Is the CCSD density matrix that of any state? Re₂, (12e, 11o)

The bond length is set to 2.08 Å. H is the Coulomb Hamiltonian of 12 electrons in the 11 natural orbitals of a ¹Ag CASSCF/def2-SVP (core potential on Re) solution, with 9 inner orbitals (3 ag, 1 b₂g, 1 b₃g, 2 b₁u, 1 b₂u, 1 b₃u) kept full. This finite model is defined by its integrals in double precision, and its lower bounds say nothing about the continuum.

Orbitals (D2h labels; main atomic weights):
1 (b₁u): σ*; Re 6s 82%, Re 5d 16%
2 (ag): σ; Re 5d 97%
3 (b₂u), 4 (b₃u): π; Re 5d 99%
5 (ag), 6 (b₁g): δ; Re 5d 100%
7 (au), 8 (b₁u): δ*; Re 5d 99%
9 (b₂g), 10 (b₃g): π*; Re 5d 97%
11 (b₁u): σ*; Re 5d 79%, Re 6s 17%

The determinant Φ with occupations |22222200000⟩ lies at −154.6216 hartree. E is H's lowest singlet eigenvalue, in millihartree (mEh) from there, and −E will be called the correlation energy. Which positivity conditions do the CCSD moments break, and does that take the CCSD energy below E?

Energy bounds are rounded outwards (lower ones down, upper ones up), and the Hartree–Fock, MP2, CCSD and CCSD(T) energies towards E. The bounds' gaps, and the percentages that follow, come from the printed numbers.

⟨H⟩ is linear in the one- and two-electron density matrices (the moments), so its minimum under conditions that every state obeys is a lower bound, here certified in interval arithmetic. The minimizing moments are called the optimum. With annihilators a, occupations n = a†a and their total N, ⟨B†B⟩ ≥ 0 for any linear combination B of monomials aa (D), a†a† (Q) or a†a (G). For aaa (T1) or a†aa (T2), the three-electron terms cancel in ⟨B†B + BB†⟩ ≥ 0. The moments are spin-invariant, and obey the sum rules ⟨X(N − 12)⟩ = ⟨XS_z⟩ = 0 for X = 1 or a†a.

Full CI (7,828 ¹Ag functions) gives a state Ψ with the leading weights |22222200000⟩ 0.561, |22222020000⟩ 0.068, |22220202000⟩ 0.068, |22221111000⟩ 0.060, |22220022000⟩ 0.019, |22211201100⟩ 0.014. Another singlet lies only about 57 mEh higher, so an optimum may resemble a mixture of states more than Ψ. Ψ proves E ≤ −409.88 and is numerically exact, so a lower bound's gap to that is its own slack. MP2, CCSD (iterated from the CISD amplitudes) and CCSD(T) are floating-point values for the same H, on the restricted Hartree–Fock solution that Φ relaxes to. Its HOMO–LUMO gap is 0.24 hartree. In mEh from Φ, it lies at −1.44, MP2 at −775.81, CCSD at −387.40 and CCSD(T) at −386.91.

The CCSD moments are symmetrized matrix elements between its left (Λ) and right states. They obey the sum rules and give its energy, but since the two states differ, squares need not be positive. Like the optima, they are uncertified. In this selection, n with no arrow counts both spins, and S is an orbital's spin.
rounded mean of | Ψ | CCSD | DQG+T1+T2 | DQG
n₁ | 1.991 | 1.997 | 1.980 | 1.913
n₂ | 1.888 | 1.884 | 1.881 | 1.873
n₃, n₄ | 1.869 | 1.852 | 1.860 | 1.851
n₅, n₆ | 1.628 | 1.449 | 1.623 | 1.588
n₇, n₈ | 0.375 | 0.551 | 0.385 | 0.443
n₉, n₁₀ | 0.132 | 0.149 | 0.142 | 0.157
n₁₁ | 0.112 | 0.117 | 0.120 | 0.137
a†₈↑a†₈↓a₅↓a₅↑ | −0.291 | −0.349 | −0.285 | −0.303
a†₁₀↑a†₁₀↓a₃↓a₃↑ | −0.137 | −0.152 | −0.141 | −0.161
a†₁₁↑a†₁₁↓a₂↓a₂↑ | −0.125 | −0.132 | −0.129 | −0.156
S₇·S₈ | −0.052 | −0.105 | −0.056 | −0.090
S₅·S₆ | −0.052 | −0.105 | −0.056 | −0.092

An eigenvalue is the least value of a condition's mean square over B with coefficients of norm 1. For the CCSD moments:
condition | eigenvalue | its operator B
D | −0.051 | 0.62 a₇↓a₇↑ − 0.62 a₈↓a₈↑ − 0.34 a₅↓a₅↑ + 0.34 a₆↓a₆↑
Q | −0.051 | 0.62 a†₅↑a†₅↓ − 0.62 a†₆↑a†₆↓ − 0.34 a†₇↑a†₇↓ + 0.34 a†₈↑a†₈↓
G | −0.15 | 0.43 a†₅↑a₇↑ + 0.43 a†₅↓a₇↓ + 0.43 a†₆↑a₈↑ + 0.43 a†₆↓a₈↓ − 0.26 a†₇↑a₅↑ + …
T1 | −0.063 | 0.70 a₇↓a₆↑a₅↑ + 0.47 a₈↑a₇↓a₇↑ − 0.45 a₇↑a₆↑a₅↓ − 0.26 a₇↑a₆↓a₅↑ − 0.15 a₈↑a₅↓a₅↑ + …
T2 | −0.19 | 0.35 n₇↑a₆↑ − 0.34 a†₅↓a₈↑a₇↓ + 0.34 n₇↓a₆↑ + 0.34 n₈↑a₆↑ − 0.34 a†₅↑a₈↑a₇↑ + …

CCSD violates D, for example on orbitals 5, 6 [δ] and 7, 8 [δ*]. Take B₁ = a₆↑a₅↑ and B₂ = a₈↑a₇↑.
rounded mean of | Ψ | CCSD
B₁†B₁ = n₅↑n₆↑ | 0.668 | 0.455
B₂†B₂ = n₇↑n₈↑ | 0.041 | 0.005
B₁†B₂ = a†₅↑a†₆↑a₈↑a₇↑ | 0.006 | 0.160
In the last column the cross term's size exceeds the Cauchy–Schwarz limit √(0.455×0.005) = 0.048. For B = B₁ − 2B₂, ⟨B†B⟩ = 0.455 + 4×0.005 − 4×0.160 = −0.165, against 0.808 in Ψ.

CCSD violates Q, for example on orbitals 5, 6 [δ] and 7, 8 [δ*]. Take B₁ = a†₇↑a†₈↑ and B₂ = a†₅↑a†₆↑.
rounded mean of | Ψ | CCSD
B₁†B₁ = (1−n₇↑)(1−n₈↑) = 1 − n₇↑ − n₈↑ + n₇↑n₈↑ | 0.666 | 0.454
B₂†B₂ = (1−n₅↑)(1−n₆↑) = 1 − n₅↑ − n₆↑ + n₅↑n₆↑ | 0.040 | 0.005
B₁†B₂ = a₈↑a₇↑a†₅↑a†₆↑ = a†₅↑a†₆↑a₈↑a₇↑ | 0.006 | 0.160
In the last column the cross term's size exceeds the Cauchy–Schwarz limit √(0.454×0.005) = 0.048. For B = B₁ − 2B₂, ⟨B†B⟩ = 0.454 + 4×0.005 − 4×0.160 = −0.166, against 0.802 in Ψ.

CCSD violates G, for example on orbitals 5, 6 [δ] and 7, 8 [δ*]. Take B₁ = a†₈↓a₆↓ and B₂ = a†₅↑a₇↑.
rounded mean of | Ψ | CCSD
B₁†B₁ = n₆↓(1−n₈↓) = n₆↓ − n₆↓n₈↓ | 0.686 | 0.514
B₂†B₂ = (1−n₅↑)n₇↑ = n₇↑ − n₅↑n₇↑ | 0.060 | 0.065
B₁†B₂ = a†₆↓a₈↓a†₅↑a₇↑ = a†₅↑a†₆↓a₈↓a₇↑ | 0.140 | 0.258
In the last column the cross term's size exceeds the Cauchy–Schwarz limit √(0.514×0.065) = 0.183. For B = B₁ − 2B₂, ⟨B†B⟩ = 0.514 + 4×0.065 − 4×0.258 = −0.258, against 0.366 in Ψ.

CCSD violates T1, for example on orbitals 1 [σ*], 5, 6 [δ] and 7, 8 [δ*]. Take B₁ = a₆↑a₅↑a₁↓ and B₂ = a₈↑a₇↑a₁↓ (braces are anticommutators).
rounded mean of | Ψ | CCSD
{B₁†, B₁} = n₁↓n₅↑n₆↑ + (1−n₁↓)(1−n₅↑)(1−n₆↑) = 1 − n₁↓ − n₅↑ − n₆↑ + n₁↓n₅↑ + n₁↓n₆↑ + n₅↑n₆↑ | 0.666 | 0.453
{B₂†, B₂} = n₁↓n₇↑n₈↑ + (1−n₁↓)(1−n₇↑)(1−n₈↑) | 0.041 | 0.007
{B₁†, B₂} = [n₁↓ + (1−n₁↓)]a†₅↑a†₆↑a₈↑a₇↑ = a†₅↑a†₆↑a₈↑a₇↑ | 0.006 | 0.160
In the last column the cross term's size exceeds the Cauchy–Schwarz limit √(0.453×0.007) = 0.056. For B = B₁ − 2B₂, ⟨B†B + BB†⟩ = 0.453 + 4×0.007 − 4×0.160 = −0.159, against 0.806 in Ψ.

CCSD violates T2, for example on orbitals 1 [σ*], 5, 6 [δ] and 7, 8 [δ*]. Take B₁ = a†₈↑a₆↑a₁↑ and B₂ = a†₅↓a₇↓a₁↑.
rounded mean of | Ψ | CCSD
{B₁†, B₁} = n₁↑n₆↑(1−n₈↑) + (1−n₁↑)(1−n₆↑)n₈↑ = n₈↑ + n₁↑n₆↑ − n₁↑n₈↑ − n₆↑n₈↑ | 0.684 | 0.512
{B₂†, B₂} = n₁↑(1−n₅↓)n₇↓ + (1−n₁↑)n₅↓(1−n₇↓) | 0.061 | 0.067
{B₁†, B₂} = [n₁↑ + (1−n₁↑)]a†₅↓a†₆↑a₈↑a₇↓ = a†₅↓a†₆↑a₈↑a₇↓ | 0.140 | 0.258
In the last column the cross term's size exceeds the Cauchy–Schwarz limit √(0.512×0.067) = 0.185. For B = B₁ − 2B₂, ⟨B†B + BB†⟩ = 0.512 + 4×0.067 − 4×0.258 = −0.252, against 0.368 in Ψ.

The lower bounds L are:
conditions | L | gap over −E | seconds
DQ | −4640.19 | 1032% | 0.3
DQG | −448.34 | 9.4% | 0.4
DQG+T1 | −438.73 | 7.0% | 1.4
DQG+T1+T2 | −417.28 | 1.8% | 12
Each comes with an identity ⟨H⟩ − L = a sum of squares, which holds for any moments that obey the sum rules. Split by condition, the certificates found give, in mEh:
certificate | moments | D | Q | G | T1 | T2 | rounding | ⟨H⟩ − L
DQ | Ψ | 1316.06 | 2914.24 | – | – | – | 0.01 | 4230.31
DQ | CCSD | 1293.97 | 2958.81 | – | – | – | 0.01 | 4252.79
DQG | Ψ | 0.93 | 8.13 | 29.39 | – | – | 0.01 | 38.46
DQG | CCSD | 0.05 | 2.94 | 57.95 | – | – | 0.00 | 60.94
DQG+T1 | Ψ | 1.03 | 3.65 | 18.15 | 6.01 | – | 0.01 | 28.85
DQG+T1 | CCSD | 0.37 | −2.98 | 47.09 | 6.85 | – | 0.00 | 51.33
DQG+T1+T2 | Ψ | 0.00 | 0.04 | 2.17 | 0.00 | 5.19 | 0.00 | 7.40
DQG+T1+T2 | CCSD | 0.00 | −0.12 | 26.52 | 0.00 | 3.49 | −0.01 | 29.88

CCSD is at least 22.48 mEh above E (about 5.5% of −E), although no state has its moments. CCSD(T) is at least 22.97 mEh above E (about 5.6% of −E). DQG already shows that MP2 is below E, and DQG+T1+T2 puts it at least 358.53 mEh below (about 87% of −E).